Stacking of close-packed layers, with J₁, J₂, J₃ and K

An infinite stack of close-packed layers has each layer in position A, B or C, unlike the one below. Let σᵢ = +1 if the step to layer i is A→B, B→C or C→A, and −1 otherwise. The energy is the sum over i of w = −J₁σᵢ₋₁σᵢ − J₂σᵢ₋₂σᵢ − J₃σᵢ₋₃σᵢ − Kσᵢ₋₄σᵢ₋₃σᵢ₋₁σᵢ. Bound the least energy per layer, E₀, over all sequences, for (J₁, J₂, J₃, K) = (−3, −4, −1, 2), (6, 3, −5, −3) and (−1, 1, −1, −1).

Call a layer h if its two neighbours have the same position, and c otherwise. Then σ changes sign exactly at the h layers, so the letters fix every term. A sequence is a walk v → v′ on 8 states, the last three symbols, and w(x) is the cost of appending x. For any function u, u(v′) − u(v) telescopes, so E₀ ≥ min [w + u(v′) − u(v)] over all steps. Any cycle's mean cost is an upper bound, and the best u reaches the minimum mean cycle.

For (−3, −4, −1, 2), no step is cheaper than appending h to hcc, so E₀ ≥ −3 − 4 − 1 − 2 = −10. Howard's policy iteration chooses one step p from each state, at first the cheapest. It keeps the best cycle, reroutes the states that miss it, and solves u(v) = w − (cycle mean) + u(v′) along p. The next round takes the steps of least w + u(v′). The table gives each round's p, after rerouting, and its u.

v | w(c) | w(h) | p₁ | u₁ | p₂ | u₂
ccc | 6 | −6 | h | −6 | h | −8/3
cch | −4 | 4 | c | −2 | c | 0
chc | 4 | −4 | h | 0 | c | 2/3
chh | −2 | 2 | c | −4 | c | 2/3
hcc | 10 | −10 | h | −10 | h | −20/3
hch | 0 | 0 | c | 2 | c | 4
hhc | 8 | −8 | h | −4 | h | −2/3
hhh | 2 | −2 | c | 0 | c | 14/3

Gaps are relative to the full range of the energy per layer, from the minimum to the maximum mean cycle, 28/3.
Round 1: repeating (hc) = 4H gives E₀ ≤ −2. A worst step, chc → hcc, gives E₀ ≥ 4 − 10 = −6, a gap of 43%.
Round 2: repeating (cch) = 6H gives E₀ ≤ −10/3. Take u = u₂. Then no excess Δ = w + u(v′) − u(v) + 10/3 is negative:

v | u | Δ(c) | Δ(h)
ccc | −8/3 | 28/3 | 0
cch | 0 | 0 | 8
chc | 2/3 | 0 | 8/3
chh | 2/3 | 0 | 28/3
hcc | −20/3 | 52/3 | 0
hch | 4 | 0 | 0
hhc | −2/3 | 16/3 | 0
hhh | 14/3 | 0 | 4/3

Δ vanishes along cch → chc → hcc → cch, which repeats (cch), the polytype 6H with layers ABCACB, so E₀ = (J₂ + 3J₃ − J₁ − 3K)/3 = −10/3. The only other such cycle, (chh) = 9R, shares no state with it, so there is no residual entropy. Now vary J₂ alone. As E₀ is concave, certificates at the crossings and limits (not shown) prove the whole table.

a ground state | E₀ | range
(ch) = 4H | 2 + J₂ | J₂ ≤ −6
(cch) = 6H | (J₂ − 6)/3 | −6 ≤ J₂ ≤ −3
(h) = 2H | −6 − J₂ | J₂ ≥ −3

For (6, 3, −5, −3), no step is cheaper than appending c to hhc, so E₀ ≥ −6 − 3 − 5 − 3 = −17.

v | w(c) | w(h) | p₁ | u₁ | p₂ | u₂ | p₃ | u₃
ccc | −1 | 1 | c | 0 | h | 4 | h | 0
cch | −5 | 5 | c | −20 | c | 0 | c | −13/2
chc | −11 | 11 | c | −16 | c | 2 | c | −7
chh | 5 | −5 | h | −26 | h | −4 | h | −8
hcc | −7 | 7 | c | −6 | h | 10 | c | −3/2
hch | −11 | 11 | c | −26 | c | −6 | c | −25/2
hhc | −17 | 17 | c | −22 | c | −4 | c | −13
hhh | −1 | 1 | c | −22 | c | −2 | c | −17/2

Gaps are relative to the full range, 33/2.
Round 1: repeating (c) = 3C gives E₀ ≤ −1. The worst step, ccc → cch, gives E₀ ≥ 1 − 20 = −19, a gap of 109%.
Round 2: repeating (cch) = 6H gives E₀ ≤ −3. The worst step, hcc → ccc, gives E₀ ≥ −7 + 4 − 10 = −13, a gap of 61%.
Round 3: repeating (hccc) = 8H gives E₀ ≤ −11/2. Take u = u₃. Then no excess Δ = w + u(v′) − u(v) + 11/2 is negative:

v | u | Δ(c) | Δ(h)
ccc | 0 | 9/2 | 0
cch | −13/2 | 0 | 9
chc | −7 | 0 | 11
chh | −8 | 11/2 | 0
hcc | −3/2 | 0 | 15/2
hch | −25/2 | 0 | 21
hhc | −13 | 0 | 23
hhh | −17/2 | 0 | 13/2

Δ vanishes along cch → chc → hcc → ccc → cch, which repeats (ccch), the polytype 8H with layers ABCABACB, so E₀ = (J₃ − J₁)/2 = −11/2. No other cycle ties. A cheapest fault, …(ccch) cccch (ccch)…, pays 9/2 on ccc → ccc. Now vary K alone.

a ground state | E₀ | range
(ccchhh) = 12H | K − 1 | K ≤ −9/2
(ccch) = 8H | −11/2 | −9/2 ≤ K ≤ −1/2
(cch) = 6H | −6 − K | K ≥ −1/2

For (−1, 1, −1, −1), no step is cheaper than appending h to chh, so E₀ ≥ −1 − 1 − 1 − 1 = −4.

v | w(c) | w(h) | p₁ | u₁ | p₂ | u₂
ccc | 2 | −2 | h | −2 | h | −2
cch | 2 | −2 | h | −2 | h | −2
chc | 0 | 0 | c | 2 | c | 2
chh | 4 | −4 | h | −2 | h | −2
hcc | 0 | 0 | c | 0 | c | 0
hch | 0 | 0 | c | 4 | h | 0
hhc | −2 | 2 | c | 0 | c | 0
hhh | 2 | −2 | h | 0 | h | 0

Gaps are relative to the full range, 4.
Round 1: repeating (h) = 2H gives E₀ ≤ −2. The worst step, hch → chh, gives E₀ ≥ −2 − 4 = −6, a gap of 100%.
Round 2: repeating (h) = 2H gives E₀ ≤ −2. Take u = u₂. Then no excess Δ = w + u(v′) − u(v) + 2 is negative:

v | u | Δ(c) | Δ(h)
ccc | −2 | 4 | 0
cch | −2 | 8 | 0
chc | 2 | 0 | 0
chh | −2 | 8 | 0
hcc | 0 | 0 | 0
hch | 0 | 4 | 0
hhc | 0 | 0 | 4
hhh | 0 | 4 | 0

Δ vanishes along hhh → hhh, which repeats (h), the polytype 2H with layers AB, so E₀ = J₁ − J₂ + J₃ − K = −2. No other cycle ties. A cheapest fault, …(h) cchhh (h)…, pays 4 on hhh → hhc. Now vary J₃ alone.

a ground state | E₀ | range
(h) = 2H | J₃ − 1 | J₃ ≤ −1/3
(ccchhh) = 12H | −4/3 | −1/3 ≤ J₃ ≤ 5/3
(chhh) = 8H | (−1 − J₃)/2 | 5/3 ≤ J₃ ≤ 3
(c) = 3C | 1 − J₃ | J₃ ≥ 3